Bose–Hubbard model on the face-centred cubic lattice at filling 2

Each site of the infinite face-centred cubic lattice holds any number of bosons, n = b†b. A site has 12 neighbours.
H = −Σ_⟨ij⟩ K_ij + Σ u_i, with K_ij = b_i†b_j + h.c. and u = 30n(n − 1).
Bound e, the lowest energy per site at mean density ⟨n⟩ = 2.

Bounds and percentage ranges are rounded outwards (lower ends down, upper ends up). Gaps and other percentages come from the printed numbers.

Anderson's bound writes H as a sum of overlapping cluster Hamiltonians h, each at least its lowest level. A chemical potential handles the density: replacing u by v = u − 70n shifts e by −140. Each h conserves N = Σ n, so small N can be diagonalized (levels at or near the minimum are rounded down, to certified floors). For the tail of large N, h is bounded by a sum of one-site floors, since ±K_ij ≤ n_i + n_j.
A bond has h = −K₁₂ + (1/12)(v₁ + v₂). On |2, 2⟩, |3, 1⟩, |4, 0⟩ (symmetrized) it is [−40/3, −2√3, 0; −2√3, −25/3, −2; 0, −2, 20/3]. For N = 0…4 the lowest levels are 0, −6.833, −12.368, −14.745, −15.1441. For whole n the floor is 2.5n² − (28/3)n ≥ 3n − 44/3 on each end, so h ≥ 3N − 88/3, which is at least −14.3334 from N = 5 on. So e ≥ 140 + 6 × (−15.1441) ≥ 49.135.

For the star of bonds around a site, let h be 0.39u − 32.1n at the centre, plus the mean of 0.61u − 45.1n − 6K over its 12 neighbours. For N = 0…27 the lowest levels are 0, −32.205, −41.834, −46.705, −51.306, −55.716, −59.971, −64.089, −68.077, −71.939, −75.668, −79.253, −82.67, −85.875, −88.771, −91.039, −92.923, −94.531, −95.913, −97.098, −98.1, −98.923, −99.564, −100.013, −100.2484, −100.236, −99.922, −99.245, and none is below −98.231 from there to N = 35. For whole n the floor is 11.7n² − 49.8n ≥ 1.9n − 56.6 on the centre and 1.525n² − (347/60)n ≥ 1.9n − 9.325 on each of 12 tips, so h ≥ 1.9N − 168.5, which is at least −100.1 from N = 36 on. The stars add up to H with u replaced by u − 77.2n, so e ≥ 154.4 − 100.2484 ≥ 54.151.

Trial states bound e from above. The best Gutzwiller product of one-site states that was found has probabilities P(0), P(1), … ≈ 0.001, 0.144, 0.712, 0.139, 0.004, <0.001, … with |⟨b⟩| = 1.06. From its unrounded amplitudes, on-site energy 69.151 and hopping −13.475 give e ≤ 55.676. Products of clusters of 2 sites, holding 1/12 of the bonds, give 55.656. Those of 3 sites, holding 1/6 of the bonds, give 55.633. Those of 4 sites, holding 1/4 of the bonds, give 55.609.

In the table, a cluster's bonds first have equal weights within a class, each with its share of its ends. Then each u, n and bond gets its own weight. The chemical potential is optimized for every entry. Sectors up to the listed N are certified one by one, on symmetric states, which hold the lowest level by Perron–Frobenius. A 4-clique is four mutually bonded sites, and also counts as two triangles on one bond. An asterisk means that the tail's floor is reached, so a higher N could do better. Gaps from the reweighted bounds to 55.609 are relative to T = 13.5, the size of the hopping energy in the cluster product.
clusters | sites | N ≤ | states in the largest sector | e ≥ (equal) | e ≥ (reweighted) | gap | seconds
bonds | 2 | 24 | 13 | 49.135 | 49.135 | 48% | 0.08
triangles | 3 | 9 | 12 | 51.486 | 51.486 | 31% | 0.08
4-cliques | 4 | 12 | 34 | 52.590 | 52.590 | 22% | 0.1
two triangles on one bond | 4, 4, 4 | 12 | 140 | 52.523 | 52.589 | 22% | 0.7
stars | 13 | 35 | 62458 | 52.918* | 54.188* | 11% | 67

For the stars, leaving the weights of n or of u unoptimized gives 53.981 or 53.661. With all weights free, also making equivalent sites agree on every P(n) up to n = 5 gives 54.273. Thus 54.273 ≤ e ≤ 55.609, and the Gutzwiller bound is too high by 0.49% to 11% of T.

With the hopping scaled by s, using reweighted 4-cliques:
s | e ≥ | Gutzwiller e ≤ | its largest |⟨b⟩|
1/4 | 59.645 | 60.000 | 0
1/2 | 58.355 | 60.000 | 0
3/4 | 55.946 | 58.617 | 0.89
5/4 | 48.604 | 52.024 | 1.14
3/2 | 44.217 | 47.956 | 1.19
2 | 34.726 | 39.057 | 1.24
As e is concave in s, the true hopping energy at s = 1 is at least (34.726 − 55.609)/1 = −20.883 and at most (55.609 − 58.355)/0.5 = −5.492.